A sum of squares for a Kitaev–Γ model on an infinite comb

Each site has a spin ½ with Pauli matrices X, Y, Z, and a string is a product of these. H is the sum of h over all shifts of the site numbers by multiples of 2. Enclose the ground-state energy per cell, e₀, for
  (a) h = 2Z₁Z₂ + 2X₁X₃ + X₁Y₂ + Y₁X₂ + Y₁Z₃ + Z₁Y₃
  (b) h = 2X₁X₂ + 2Z₁Z₃ + 2Y₁Z₂ + 2Z₁Y₂ − X₁Y₃ − Y₁X₃
  (c) h = Z₁Z₂ + X₁X₃ + X₁Y₂ + Y₁X₂ + Y₁Z₃ + Z₁Y₃

Bounds are rounded outwards (lower ones down, upper ones up). Unless stated otherwise, percentages come from the rounded numbers as printed.

(a) Giving each term its own lowest eigenvalue, e₀ ≥ −8. The aim is to write the energy as a constant plus squares A†A, whose means cannot be negative. H is unchanged by shifts. Average the ground state over them, and write ≃ between operators that then have equal means. In A†A, two strings with real coefficients leave a cross term only if they commute, and a relative factor i reverses that. Take
  A₁ = 9 + 9Z₃Z₄ − 2X₃X₅ + 8X₃Y₄ + 2Y₃X₄ + Y₃Z₅ + iY₁Z₂X₃ + 8iY₃Z₄X₅
    A₁†A₁ = 300 + 226Z₃Z₄ + 108X₃X₅ + 180X₃Y₄ + 180Y₃X₄ + 18Y₃Z₅ − 18Y₁Z₂Y₃Z₄ − 4Z₃Y₅ + 4X₄Z₅ + 4Y₁Z₂Z₃X₄ + 2Y₁Z₂Z₃Z₅ − 16Z₄Y₅ ≃ 300 + 226Z₁Z₂ + 108X₁X₃ + 180X₁Y₂ + 180Y₁X₂ + 18Y₁Z₃ − 18Y₁Z₂Y₃Z₄ − 4Z₁Y₃ + 4X₂Z₃ + 4Y₁Z₂Z₃X₄ + 2Y₁Z₂Z₃Z₅ − 16Z₂Y₃
  A₂ = 2 + 2X₁X₃ + 6Y₁Z₃ + 6Z₁Y₃ − 2Z₃Z₄ + iX₁Z₂Z₃ + 3iZ₁X₃Z₄ − iX₁Y₃Z₄
    A₂†A₂ = 95 + 84X₁X₃ + 54Y₁Z₃ + 60Z₁Y₃ + 32Z₃Z₄ + 4Z₂Y₃ + 12Z₁Z₂ + 6Y₁Z₂Y₃Z₄ ≃ 95 + 84X₁X₃ + 54Y₁Z₃ + 60Z₁Y₃ + 44Z₁Z₂ + 4Z₂Y₃ + 6Y₁Z₂Y₃Z₄
Let W = A₁†A₁ + 3A₂†A₂, and compare it with the energy term by term:
operator | coefficient in W | in 180h
Z₁Z₂ | 226 + 3·44 = 358 | 360
X₁X₃ | 108 + 3·84 = 360 | 360
X₁Y₂ | 180 | 180
Y₁X₂ | 180 | 180
Y₁Z₃ | 18 + 3·54 = 180 | 180
Z₁Y₃ | −4 + 3·60 = 176 | 180
Y₁Z₂Y₃Z₄ | −18 + 3·6 = 0 | 0
X₂Z₃ | 4 | 0
Y₁Z₂Z₃X₄ | 4 | 0
Y₁Z₂Z₃Z₅ | 2 | 0
Z₂Y₃ | −16 + 3·4 = −4 | 0
1 | 300 + 3·95 = 585 | 0
So 180h ≃ W − 585 + 2Z₁Z₂ + 4Z₁Y₃ − 4X₂Z₃ − 4Y₁Z₂Z₃X₄ − 2Y₁Z₂Z₃Z₅ + 4Z₂Y₃. As ⟨W⟩ ≥ 0 and no string's mean exceeds 1 in size, e₀ ≥ (−585 − 2 − 4 − 4 − 4 − 2 − 4)/180 = −121/36 ≥ −3.3612.

For an upper bound, take these blocks side by side (unnormalized, with Z = 1 on ↑), repeated every four sites:
  2i|↑↑⟩ + 3|↑↓⟩ + 2i|↓↑⟩ + 2|↓↓⟩ on sites 1 and 2, with ⟨X₁⟩ = 20/21, ⟨Y₁⟩ = 0, ⟨Z₁⟩ = 5/21, ⟨X₁Y₂⟩ = −20/21, ⟨Y₁X₂⟩ = 4/21, ⟨Z₁Z₂⟩ = −5/21
  (1 − 5i)|↑↑⟩ + 7|↑↓⟩ + (−2 + 6i)|↓↑⟩ + (−5 − i)|↓↓⟩ on sites 3 and 4, with ⟨X₃⟩ = −134/141, ⟨Y₃⟩ = −22/141, ⟨Z₃⟩ = 3/47, ⟨X₃Y₄⟩ = −136/141, ⟨Y₃X₄⟩ = 32/141, ⟨Z₃Z₄⟩ = −37/141
A term's mean is the product of its parts' means in the blocks. The terms of h and of its shift by 2 give e₀ ≤ [2·(−5/21) + 2·(20/21)·(−134/141) − 20/21 + 4/21 + (5/21)·(−22/141) + 2·(−37/141) + 2·(−134/141)·(20/21) − 136/141 + 32/141 + (−22/141)·(5/21)]/2 = −9172/2961 ≤ −3.0976.

Hence −3.3612 ≤ e₀ ≤ −3.0976, a gap of 8.5% of the trial energy's depth below the spectrum's mean (at 0). A ring of 12 sites gives −3.142 (uncertified). Of the unrounded lower bound's slack in that ring, in shares rounded to add up, the squares in turn hold 18%, 33%, and the leftover terms 49%.

(b) Term by term, e₀ ≥ −10. Average as before. Take
  A₁ = 1 + X₁X₂ + Y₁Z₂ + Z₁Y₂
    A₁² = 4 + 4X₁X₂ + 4Y₁Z₂ + 4Z₁Y₂
  A₂ = Z₁ + Z₃ + iX₁X₃ − iY₁Y₃
    A₂†A₂ = 4 + 4Z₁Z₃ − 4Y₁X₃ − 4X₁Y₃
Let W = 2A₁² + A₂†A₂:
operator | in W | in 4h
X₁X₂ | 2·4 = 8 | 8
Z₁Z₃ | 4 | 8
Y₁Z₂ | 2·4 = 8 | 8
Z₁Y₂ | 2·4 = 8 | 8
X₁Y₃ | −4 | −4
Y₁X₃ | −4 | −4
1 | 2·4 + 4 = 12 | 0
So 4h ≃ W − 12 + 4Z₁Z₃. Thus e₀ ≥ (−12 − 4)/4 = −4.

For an upper bound, take the uniform mixture with Z₁Y₂ = Z₁Z₃ = −1, repeated every two sites. Only products of the fixed strings have nonzero means, so ⟨X₁X₂⟩ = ⟨Y₁Z₂⟩ = ⟨X₁Y₃⟩ = ⟨Y₁X₃⟩ = 0. This gives ⟨h⟩ = 2·(−1) + 2·(−1) = −4. The bounds meet, so e₀ = −4.

(c) Term by term, e₀ ≥ −6. Average as before. Take
  A₁ = X₁ + Y₂ + iZ₁X₂ − iY₁Z₂
    A₁†A₁ = 4 + 4X₁Y₂ + 4Y₁X₂ + 4Z₁Z₂
  A₂ = Z₁ + Y₃ + iY₁X₃ − iX₁Z₃
    A₂†A₂ = 4 + 4Z₁Y₃ + 4X₁X₃ + 4Y₁Z₃
Let W = A₁†A₁ + A₂†A₂:
operator | in W | in 4h
Z₁Z₂ | 4 | 4
X₁X₃ | 4 | 4
X₁Y₂ | 4 | 4
Y₁X₂ | 4 | 4
Y₁Z₃ | 4 | 4
Z₁Y₃ | 4 | 4
1 | 4 + 4 = 8 | 0
So 4h ≃ W − 8. As ⟨W⟩ ≥ 0, e₀ ≥ −2.

For an upper bound, take the uniform mixture with X₁Y₂ = X₁X₃ = −1, repeated every two sites. Then ⟨Z₁Z₂⟩ = ⟨Y₁X₂⟩ = ⟨Y₁Z₃⟩ = ⟨Z₁Y₃⟩ = 0. This gives ⟨h⟩ = −1 − 1 = −2. The bounds meet, so e₀ = −2.